Moment hierarchy for the spin-5/2 Heisenberg model on the Shastry–Sutherland lattice, J = (1, 1)

Spins 5/2 sit on the infinite Shastry–Sutherland lattice (a square lattice with orthogonal diagonal dimers, equivalent to the tiling 3².4.3.4). Its 2D cell has four sites (A1 to A4), and A2(−1,0) is A2 shifted by (−1,0) cells. Each cell's ten bonds form two symmetry classes:
class 1, J₁ = 1: A1–A2, A1–A2(−1,0), A1–A3, A1–A3(0,1), A2–A4, A2–A4(0,1), A3–A4, A3–A4(−1,0) (making a connected net)
class 2, J₂ = 1: A1–A4(−1,1), A2–A3 (making dimers)
H = Σ J Sᵢ·Sⱼ counts each bond once, with ħ = 1. Bound the ground-state energy per site, e.

Bounds and proved ranges are rounded outwards (lower ends down, upper ends up), and a tiny safety margin can shift even round values. Gaps and percentages come from the printed numbers.

Let c₁, c₂ be the means of ⟨S·S⟩ over each class. Then e = 2c₁ + 0.5 c₂. Adding angular momenta shows 4c₁ ≥ −55/2 on a four-arm star (A1, A2, A3, A2(−1,0), A3(0,1)) and 2c₁ + c₂ ≥ −51/4 on a triangle (A1, A2, A3). Multiplying by 0.25 and 0.5 and summing gives e ≥ −13.2500.

Any state bounds e from above. These repeat a unit along the given cell vectors, perhaps with commuting or disjoint gates on top, so that interval arithmetic can evaluate them on the infinite lattice.
optimized unit | repeated by | e ≤
four unentangled spins | (1,0) (0,1) | −9.375 + 10⁻⁶
four spins with 10 commuting gates exp(−iθSᶻSᶻ), one a bond, in local axes | (1,0) (0,1) | −10.1077
two 6-site clusters | (1,1) (1,−2) | −9.9145
two 6-site clusters joined by six 2-site gates | (1,1) (1,−2) | −10.1576

The matrix ⟨P†Q⟩ over any list of operators is positive semidefinite in every state. A ground state averaged over symmetries keeps its energy, so entries can be equated under translations and 8 point operations, and many vanish or coincide by spin symmetries and time reversal. Optimizing over the remaining entries, or moments, is a semidefinite program, whose dual certificate is verified in interval arithmetic. The list is centred on A1, with 1 included, and reach is the sum of an operator's sites' distances from the centre, in bonds. For example, with A1, A2, A4(−1,1) as sites 0 to 2, the matrix's real part, summed over components, includes
P \ Q | S₀ | S₁ | S₂ | iS₀×S₁ | iS₀×S₂
S₀ | 35/4 | c₁ | c₂ | −c₁ | −c₂
S₁ | c₁ | 35/4 | ⟨S₁·S₂⟩ | c₁ | 0
S₂ | c₂ | ⟨S₁·S₂⟩ | 35/4 | 0 | c₂
iS₀×S₁ | −c₁ | c₁ | 0 | 1225/16 − c₁ − ⟨(S₀·S₁)²⟩ | (35/4)⟨S₁·S₂⟩ − Re⟨(S₀·S₁)(S₀·S₂)⟩
iS₀×S₂ | −c₂ | 0 | c₂ | (35/4)⟨S₁·S₂⟩ − Re⟨(S₀·S₁)(S₀·S₂)⟩ | 1225/16 − c₂ − ⟨(S₀·S₂)²⟩

rung | operators added (how many) | moments | e ≥ | relative gap to −10.1576 | uncertified c₁, c₂ | seconds
1 | Sᵢ to reach 1 (6) | 6 | −13.1251 | 29% | −8.74, 8.72 | <0.1
2 | Sᵢ to reach 4 (54) | 65 | −13.1251 | 29% | −8.75, 8.74 | <0.1
3 | Sᵢ·Sⱼ on bonds to reach 4 (31) | 135 | −13.1251 | 29% | −8.75, 8.73 | <0.1
4 | Sᵢ×Sⱼ on bonds to reach 5 (54) | 373 | −10.5167 | 3.5% | −6.30, 4.16 | 0.3
5 | rank-2 SᵢSⱼ on bonds to reach 4 (31) | 373 | −10.5167 | 3.5% | −6.30, 4.16 | 0.3
6 | products of spins two steps apart to reach 2 (54) | 897 | −10.4620 | 3.0% | −6.39, 4.65 | 1
7 | three-spin products to reach 2 (40) | 1324 | −10.4443 | 2.8% | −6.45, 4.93 | 2
8 | Sᵢ to reach 6 (113); Sᵢ·Sⱼ on bonds to reach 6 (66); Sᵢ×Sⱼ on bonds to reach 6 (66); rank-2 SᵢSⱼ on bonds to reach 6 (66); products of spins two steps apart to reach 5 (303); three-spin products to reach 4 (168) | 6796 | −10.4169 | 2.6% | −6.53, 5.27 | 110
Rank 2 is the symmetric traceless part of the tensor product, and pairs two steps apart get all three products. Three-spin products live on connected triples, as Sᵢ(Sⱼ·Sₖ) and Sᵢ·(Sⱼ×Sₖ). The levels of a bond require −c₂ ≥ −6.25, but rungs 1, 2 and 3 have −8.72, −8.74 and −8.73. Rung 4 has −4.16.

Starting from rung 7's −10.4443, each group of operators is either dropped or extended by one shell, and the extensions' gains were used to choose rung 8:
operators | e ≥ if dropped | next reach (how many) | moments | e ≥ if extended
Sᵢ | −10.5515 | 5 (81) | 1685 | −10.4401
Sᵢ·Sⱼ on bonds | −10.4660 | 5 (54) | 1463 | −10.4437
Sᵢ×Sⱼ on bonds | −10.5506 | 6 (66) | 1476 | −10.4435
rank-2 SᵢSⱼ on bonds | −10.4443 | 5 (54) | 1463 | −10.4443
products of spins two steps apart | −10.4729 | 3 (108) | 1647 | −10.4396
three-spin products | −10.4620 | 3 (100) | 2046 | −10.4339
Dropping Sᵢ costs most, 0.1072 or 37% of that rung's gap. Of the extensions that were run, that of three-spin products gains most, 0.0104 or 3.6% of that rung's gap.

Rung 8 raises the −13.2500 worked out above to −10.4169, with a separate certificate that isn't printed. So −10.4169 ≤ e ≤ −10.1576, which is 0.7826 to 1.0419 below the unentangled state's −9.375. Minimizing and maximizing a mean under rung 7 and e ≤ −10.1576 bounds it too.
symmetry-averaged mean | rung 8, uncertified | best trial state | proved range
c₁ | −6.526 | −6.528 | −6.680 to −5.219
c₂ | 5.272 | 5.796 | 0.561 to 6.195
S·S on A1–A4(−1,0) (2 steps) | 5.601 | not run | 3.307 to 6.184
S·S on A1–A4 (2 steps) | 5.892 | not run | 4.877 to 6.242
S·S on A1–A2(0,−1) (3 steps) | −5.444 | not run | −6.366 to −3.066
S·S on A1–A1(1,1) (3 steps) | 4.913 | not run | −0.370 to 6.166 (valid, but the solve stopped short)
S·S on A1–A4(1,1) (4 steps) | 4.935 | not run | not run

At other values of J₂, rung 7 and a state with commuting gates, its repeating unit and angles chosen afresh for each row, give these bounds, beside the rung's uncertified means:
J₂ | e ≥ | e ≤ | relative gap | c₁ | c₂ | S·S on A1–A4(−1,0)
0.25 | −12.6102 | −12.3799 | 1.9% | −6.68 | 5.96 | 5.98
0.5 | −11.8692 | −11.6209 | 2.1% | −6.67 | 5.89 | 5.93
0.75 | −11.1392 | −10.8634 | 2.5% | −6.65 | 5.77 | 5.86
1.25 | −10.0910 | −9.5814 | 5.3% | −5.35 | 0.98 | 3.68
1.5 | −10.1439 | −9.5363 | 6.4% | −4.45 | −1.67 | 2.52
2 | −10.9904 | −10.2491 | 7.2% | −3.13 | −4.73 | 1.29